Handy–Bessis bounds for a linear rotor in the potential −cos θ + 20 cos²θ, with M = 0

A linear rigid rotor at an angle θ to a field has H = J² + V, with V = −cos θ + 20 cos²θ, in units of its rotational constant. Its angular momentum about the field is M = 0, and J is not truncated. Bound the lowest level of this sector, E₀.

Bounds, including derived ones, are rounded outwards (lower ones down, upper ones up). Widths and widening factors come from the printed numbers.

Let z = cos θ, with a prime for d/dz. The lowest state has no node, so μₜ = ∫zᵗψ dz are the moments of a positive measure. For a test function h, (H − E)h = R with
  R = (z² − 1)h″ + 2zh′ + (20z² − z − E)h.
At E = E₀, ∫Rψ dz = 0. Taking h = zᵗ gives
  20μₜ₊₂ − μₜ₊₁ + [t(t + 1) − E]μₜ − t(t − 1)μₜ₋₂ = 0
With μ₀ = 1, in terms of E and μ₁,
  μ₂ = 0.05E + 0.05μ₁
  μ₃ = (E − 39μ₁ + 20Eμ₁)/400
  μ₄ = (800 − 119E + 20E² − 159μ₁ + 40Eμ₁)/8000
  μ₅ = (800 − 359E + 40E² + 57201μ₁ − 5540Eμ₁ + 400E²μ₁)/160000
  μ₆ = (−319200 + 159241E − 10340E² + 400E³ + 216801μ₁ − 24720Eμ₁ + 1200E²μ₁)/3200000

Their Hankel matrix must be positive, also when weighted by 1 − z². For instance,
  μ₂ − μ₁² = 0.05E + 0.05μ₁ − μ₁² ≥ 0
  μ₂μ₄ − μ₃² = (40E − 6E² + E³ + 40μ₁ − 10Eμ₁ + E²μ₁ − 84μ₁² + 80Eμ₁² − 20E²μ₁²)/8000 ≥ 0
Where that fails, some h has R > 0, which the integral above forbids at E₀. At E = 1.4,
  h = −z² + 1.3
  h′ = −2z
  h″ = −2
  R = −20z⁴ + z³ + 21.4z² − 1.3z + 0.18
R is positive for −1 < z < 1, with minimum 0.16 at z ≈ 0.0304. As h > 0 too, the local energy E + R/h exceeds E, and E₀ > 1.4 (Barta).
At E = 3.58,
  h = −z⁶ + 0.2z⁵ + 3.6z⁴ − 0.5z³ − 5.2z² + 0.32z + 2.894
  h′ = −6z⁵ + z⁴ + 14.4z³ − 1.5z² − 10.4z + 0.32
  h″ = −30z⁴ + 4z³ + 43.2z² − 3z − 10.4
  R = −20z⁸ + 5z⁷ + 33.38z⁶ − 8.316z⁵ − 14.388z⁴ + 3.39z³ + 1.776z² − 0.3996z + 0.03948
R is positive for −1 < z < 1, with minimum 0.014 at z ≈ −0.539. Also h > 0, so E₀ > 3.58.
At E = 4.4,
  h = −z⁴ + 0.1z³ + 2.2z² − 0.1z − 1.2
  h′ = −4z³ + 0.3z² + 4.4z − 0.1
  h″ = −12z² + 0.6z + 4.4
  R = −20z⁶ + 3z⁵ + 28.3z⁴ − 3.44z³ − 8.38z² + 0.84z + 0.88
R is positive for −1 < z < 1, with minimum 0.034 at z ≈ −0.410. Here h < 0, so the local energy E + R/h is below E, and E₀ < 4.4.
At E = 3.69,
  h = z⁶ − 0.2z⁵ − 3.4z⁴ + 0.5z³ + 4.95z² − 0.34z − 2.706
  h′ = 6z⁵ − z⁴ − 13.6z³ + 1.5z² + 9.9z − 0.34
  h″ = 30z⁴ − 4z³ − 40.8z² + 3z + 9.9
  R = 20z⁸ − 5z⁷ − 29.49z⁶ + 8.138z⁵ + 13.046z⁴ − 3.595z³ − 1.5455z² + 0.2806z + 0.08514
R is positive for −1 < z < 1, with minimum 0.0098 at z ≈ −0.231. Here h < 0, so the local energy E + R/h is below E, and E₀ < 3.69.
The table has the best bounds found as more moments are used, each with an exactly checked h. Diagonalization guides the search for E. The interval's width is relative to the first excitation energy in this sector, E₁ − E₀ ≈ 7.61.

moments up to | matrix size | E₀ | width | seconds
z² | 2 | [−0.1, 21.1] | 2.8 | 0.02
z⁴ | 3 | [1.6, 6.8] | 0.68 | 0.02
z⁶ | 4 | [3.34, 4.2] | 0.11 | 0.02
z⁸ | 5 | [3.599, 3.675] | 0.010 | 0.03
z¹⁰ | 6 | [3.6396, 3.6445] | 6.4×10⁻⁴ | 0.04
z¹² | 7 | [3.64165, 3.64187] | 2.9×10⁻⁵ | 0.03
z¹⁴ | 8 | [3.6417694, 3.6417766] | 9.5×10⁻⁷ | 0.04
z¹⁶ | 9 | [3.64177259, 3.64177278] | 2.5×10⁻⁸ | 0.05

With moments up to z⁸: leaving out the matrix weighted by 1 − z² widens the interval to [3.34, 3.675], by a factor of 4.4.

Perturbation theory about the free rotor multiplies its lowest state by 1 + h₁ + h₂ + …, with
  h₁ = (3z − 20z²)/6
  h₂ = (−180z + 329z² − 120z³ + 360z⁴)/108
Its partial sums, of the terms as rounded, compare with the best bounds on E₀ as follows.

order | energy term | sum | (sum − nearer bound)/(E₁ − E₀)
0 and 1 | 20/3 ≈ 6.67 | 6.67 | 0.40
2 | −329/54 ≈ −6.09 | 0.58 | −0.40
3 | 7660/1701 ≈ 4.50 | 5.08 | 0.19
4 | ≈ 0.21 | 5.29 | 0.22
5 | ≈ −4.44 | 0.85 | −0.37
6 | ≈ 0.85 | 1.70 | −0.26

Let E* be the lowest level for M = 1. With test functions (1 − z²)^(1/2) h,
  R = (z² − 1)h″ + 4zh′ + (20z² − z + 2 − E)h
  20μₜ₊₂ − μₜ₊₁ + [(t + 1)(t + 2) − E]μₜ − t(t − 1)μₜ₋₂ = 0
  μ₂ = −0.1 + 0.05E + 0.05μ₁
  μ₃ = (−2 + E − 119μ₁ + 20Eμ₁)/400
  μ₄ = (1278 − 279E + 20E² − 359μ₁ + 40Eμ₁)/8000
At E = 4.7,
  h = z⁴ − 0.2z³ − 2z² + 0.16z + 1.48
  h′ = 4z³ − 0.6z² − 4z + 0.16
  h″ = 12z² − 1.2z − 4
  R = 20z⁶ − 5z⁵ − 14.5z⁴ + 2.14z³ + 2.84z² − 0.072z + 0.004
R is positive for −1 < z < 1, with minimum 0.0035 at z ≈ 0.0125. Also h > 0, so E* > 4.7.
At E = 5.2,
  h = −z⁴ + 0.2z³ + 2.7z² − 0.2z − 1.8
  h′ = −4z³ + 0.6z² + 5.4z − 0.2
  h″ = −12z² + 1.2z + 5.4
  R = −20z⁶ + 5z⁵ + 29z⁴ − 3.74z³ − 5.44z² + 0.44z + 0.36
R is positive for −1 < z < 1, with minimum 0.047 at z ≈ −0.303. Here h < 0, so the local energy E + R/h is below E, and E* < 5.2.
Moments up to z¹⁶ put E* in [4.83143491, 4.83143495], and E* − E₀ in [1.18966213, 1.18966236].